Quantum Max Cut on a graph with 7 vertices and 13 edges

On 7 qubits, hᵢⱼ = (1 − SWAPᵢⱼ)/2 projects on a singlet. Bound the top eigenvalue λ of Σ hᵢⱼ over the 13 edges 1–2, 1–5, 1–7, 2–3, 2–4, 2–6, 3–4, 3–7, 4–5, 4–6, 5–6, 5–7, 6–7.

Bounds are rounded outwards (lower ones down, upper ones up). Percentages come from the printed bounds, and the share of λ that the matching achieves is rounded down.

Any state's score bounds λ from below. A maximum cut, {1,3,5,6} | {2,4,7}, misses 1–5, 2–4, 5–6, and scores 10/2 as a product state. Singlets on the matching 1–7, 2–6, 3–4 leave 1/4 on the other edges, and score 3 + 10/4 = 5.5.

From above, a star of d edges has Σh ≤ (d+1)/2, so the positive parts of 2⟨h⟩ − 1 form a fractional matching. Its dual, yᵢ + yⱼ ≥ 1 with y = 1/2 on every vertex, gives λ ≤ (13 + 3.5)/2 = 8.25.

Squares of Hermitian operators are nonnegative, and expand by h² = h and {hᵢⱼ, hᵢₖ} = (hᵢⱼ + hᵢₖ − hⱼₖ)/2. Images are under (1 3)(2 7)(4 5).
  (9 − 5(h₁₂ + h₁₅) − 4h₁₇)² = 81 − 42.5(h₁₂ + h₁₅) − 36h₁₇ − 12.5h₂₅ − 10(h₂₇ + h₅₇), weight 10, 2 images
  (10 − 5(h₁₂ + h₂₆) − 4h₂₃ − 3h₂₄)² = 100 − 45(h₁₂ + h₂₆) − 38h₂₃ − 30h₂₄ − 10(h₁₃ + h₃₆) − 7.5(h₁₄ + h₄₆) − 12.5h₁₆ − 6h₃₄, weight 11, 2 images
  (2 − (h₁₅ + h₄₅ + h₅₆ + h₅₇))² = 4 − 1.5(h₁₅ + h₄₅ + h₅₆ + h₅₇) − 0.5(h₁₄ + h₁₆ + h₁₇ + h₄₆ + h₄₇ + h₆₇), weight 285, 2 images
  (7 − 3(h₂₆ + h₄₆ + h₅₆ + h₆₇))² = 49 − 19.5(h₂₆ + h₄₆ + h₅₆ + h₆₇) − 4.5(h₂₄ + h₂₅ + h₂₇ + h₄₅ + h₄₇ + h₅₇), weight 14
The weighted sum is ≥ 0, with constant 2×10×81 + 2×11×100 + 2×285×4 + 14×49 = 6786. Dropping non-edges, each coefficient of −h should reach 920:
  1–2, 3–7: 10×42.5 + 11×45 = 920
  1–5, 3–4: 10×42.5 + 11×6 + 285×1.5 = 918.5, short by 1.5 each
  1–7, 2–3: 10×36 + 11×38 + 285×0.5 = 920.5
  2–4, 5–7: 10×10 + 11×30 + 285×1.5 + 14×4.5 = 920.5
  2–6, 6–7: 11×45 + 285×0.5 + 14×19.5 = 910.5, short by 9.5 each
  4–5: 2×285×1.5 + 14×4.5 = 918, short by 2
  4–6, 5–6: 11×7.5 + 285×0.5 + 285×1.5 + 14×19.5 = 925.5
Since h ≤ 1, λ ≤ (6786 + 24)/920 < 7.4022.

Diagonalization certifies 6.75643 ≤ λ ≤ 6.75644. Measured from the lower end, the stars are 22% off and these squares 9.6%. At level k of a hierarchy, a semidefinite program finds the best sum of squares of degree-k polynomials in Paulis or swaps:
  Pauli level 1 (12 moments): λ ≤ 9.3656, 39% off
  swap level 1 (69 moments): λ ≤ 6.9337, 2.6% off
  Pauli level 2 (69 moments): λ ≤ 6.8737, 1.7% off
  swap level 2 (125 moments, 0.7 s): λ ≤ 6.75644, <0.001% off

Uncertified ⟨h⟩ at swap level 1 (in brackets, the top eigenstate), for one edge of each symmetry class: 0.73 (0.70) on 1–2, 0.62 (0.40) on 1–5, 0.44 (0.52) on 1–7, 0.32 (0.41) on 2–4, 0.65 (0.63) on 2–6, 0.66 (0.88) on 4–5, 0.38 (0.27) on 4–6. The relaxation puts 7.763 on the 21 pairs within {1…7}, where a total spin ≥ 1/2 allows (7 − 1)(7 + 3)/8 = 7.5. That constraint alone gives 6.7808, closing 86% of the gap.

Total spin 7/2 scores 0. For each lower total spin S, the top eigenvalue, and its bound from swap level 1 with ⟨hS²⟩ = S(S+1)⟨h⟩ imposed:
  S = 5/2, irrep [6,1], dimension 7 − 1 = 6: x/2 ≈ 3.123, where x³ − 14x² + 63x − 91 = 0; bound 3.124
  S = 3/2, irrep [5,2], dimension 21 − 7 = 14: 5.308; bound 5.388
  S = 1/2, irrep [4,3], dimension 35 − 21 = 14: 6.756; bound 6.778
Only S = 1/2 has a bound reaching λ.

By the printed squares alone, the matching achieves 5.5/7.4022 ≥ 74.3% of λ.